A waveguide of width 4 with two bulges

x | 0 | 2 | 3 | 4 | 6 | 8 | 14 | 18 | 19 | 21 | 27
ceiling | 4 | 3 | 6 | 5 | 2 | 4 | 6 | 8 | 5 | 5 | 4
floor | 0 | 0 | 0 | 0 | 0 | 0 | 0 | 0 | 0 | 0 | 0

Two hard walls run straight between these heights, and level beyond them. Bound the eigenvalues λₙ of −∇² below the continuum.

Bounds are rounded outwards (lower ones down, upper ones up), and all levels with the potential V are rounded down. Gaps and percentages come from the printed numbers.

The continuum's edge is π²/16 = 0.6168503. A cross-section of width w costs at least V = π²/w², so the lowest level of −f″ + Vf is a lower bound. Trial states f(x) times the local transverse ground state instead see W = V + (π²(a² + ab + b²)/3 + (a − b)²/4)/w², where a and b are the floor's and ceiling's slopes. So every level of −f″ + Wf is an upper bound (Born–Huang).

x | w | a, b | Ww²
0 to 2 | 4 to 3 | 0, −1/2 | 13π²/12 + 1/16 = 10.75
2 to 3 | 3 to 6 | 0, 3 | 4π² + 9/4 = 41.73
3 to 4 | 6 to 5 | 0, −1 | 4π²/3 + 1/4 = 13.41
4 to 6 | 5 to 2 | 0, −3/2 | 7π²/4 + 9/16 = 17.83
6 to 8 | 2 to 4 | 0, 1 | 4π²/3 + 1/4 = 13.41
8 to 14 | 4 to 6 | 0, 1/3 | 28π²/27 + 1/36 = 10.26
14 to 18 | 6 to 8 | 0, 1/2 | 13π²/12 + 1/16 = 10.75
18 to 19 | 8 to 5 | 0, −3 | 4π² + 9/4 = 41.73
19 to 21 | 5 | 0, 0 | π² = 9.870
21 to 27 | 5 to 4 | 0, −1/6 | 109π²/108 + 1/144 = 9.968

At the energy edge − κ², the solution that decays on the left starts with f′/f = κ. By Sturm, a level lies lower exactly if f has a node or ends with f′/f < −κ. In unit steps, integrate with each step's least V at κ = 0.59, and with its largest W at κ = 0.47. The integration carries unrounded values.

to x | w there | least V | f′/f | largest W | f′/f
1 | 7/2 | 0.617 | 0.590 | 0.878 | 0.631
2 | 3 | 0.806 | 0.697 | 1.195 | 0.844
3 | 6 | 0.274 | 0.414 | 4.636 | 2.031
4 | 5 | 0.274 | 0.297 | 0.536 | 0.736
5 | 7/2 | 0.395 | 0.325 | 1.456 | 0.987
6 | 2 | 0.806 | 0.613 | 4.459 | 1.991
7 | 3 | 1.097 | 0.854 | 3.352 | 1.728
8 | 4 | 0.617 | 0.660 | 1.490 | 1.111
9 | 13/3 | 0.526 | 0.558 | 0.641 | 0.660
10 | 14/3 | 0.453 | 0.479 | 0.547 | 0.493
11 | 5 | 0.395 | 0.411 | 0.471 | 0.383
12 | 16/3 | 0.347 | 0.348 | 0.411 | 0.288
13 | 17/3 | 0.307 | 0.287 | 0.361 | 0.195
14 | 6 | 0.274 | 0.228 | 0.320 | 0.097
15 | 13/2 | 0.234 | 0.156 | 0.299 | −0.003
16 | 7 | 0.201 | 0.075 | 0.255 | −0.152
17 | 15/2 | 0.175 | −0.020 | 0.219 | −0.405
18 | 8 | 0.154 | −0.142 | 0.191 | −1.105
19 | 5 | 0.154 | −0.306 | 1.669 | −0.925
20 | 5 | 0.395 | −0.262 | 0.395 | −12.4
21 | 5 | 0.395 | −0.188 | 0.395 | node
22 | 29/6 | 0.395 | −0.082 | 0.427 | –
23 | 14/3 | 0.422 | 0.070 | 0.458 | –
24 | 9/2 | 0.453 | 0.229 | 0.492 | –
25 | 13/3 | 0.487 | 0.357 | 0.531 | –
26 | 25/6 | 0.526 | 0.447 | 0.574 | –
27 | 4 | 0.568 | 0.512 | 0.623 | –

The first ends above −0.59 with no node, so no level is below 0.2687. The second has a node, so λ₁ ≤ 0.3960. These and finer steps give these levels, where with V only the first is a bound:

step | levels with V | with W
1 | 0.2738, 0.4481, 0.5470, 0.5648 | 0.3920, 0.5525
1/4 | 0.2887, 0.4652, 0.5722 | 0.3643, 0.5327, 0.61342
1/32 | 0.2938, 0.4706, 0.5768 | 0.3570, 0.5258, 0.6061

Cutting off a lead 1.5 widths down with a Robin wall of coefficient κ leaves a tail that costs at least its threshold minus κ². So λₙ is at least the smaller of that and the cut region's n-th level, which finite elements bound by Lehmann–Goerisch. The same functions, with tails that decay at the rate κ, give upper bounds. Binding is the edge minus the upper bound.

n | κ | lower | upper | binding/edge | gap/binding
1 | 0.5408 | 0.324257 | 0.324264 | 47.4% | 0.0024%
2 | 0.3565 | 0.489702 | 0.489714 | 20.6% | 0.0094%
3 | 0.1692 | 0.588196 | 0.588204 | 4.64% | 0.028%

Neumann cuts at x = 0 and 27 leave level 4 at or above 0.7133, so exactly three levels lie below the edge. Of the binding energies of the first three, in steps of 1/32, V gives 110%, 115% and 140%, and W gives 89%, 72% and 38%.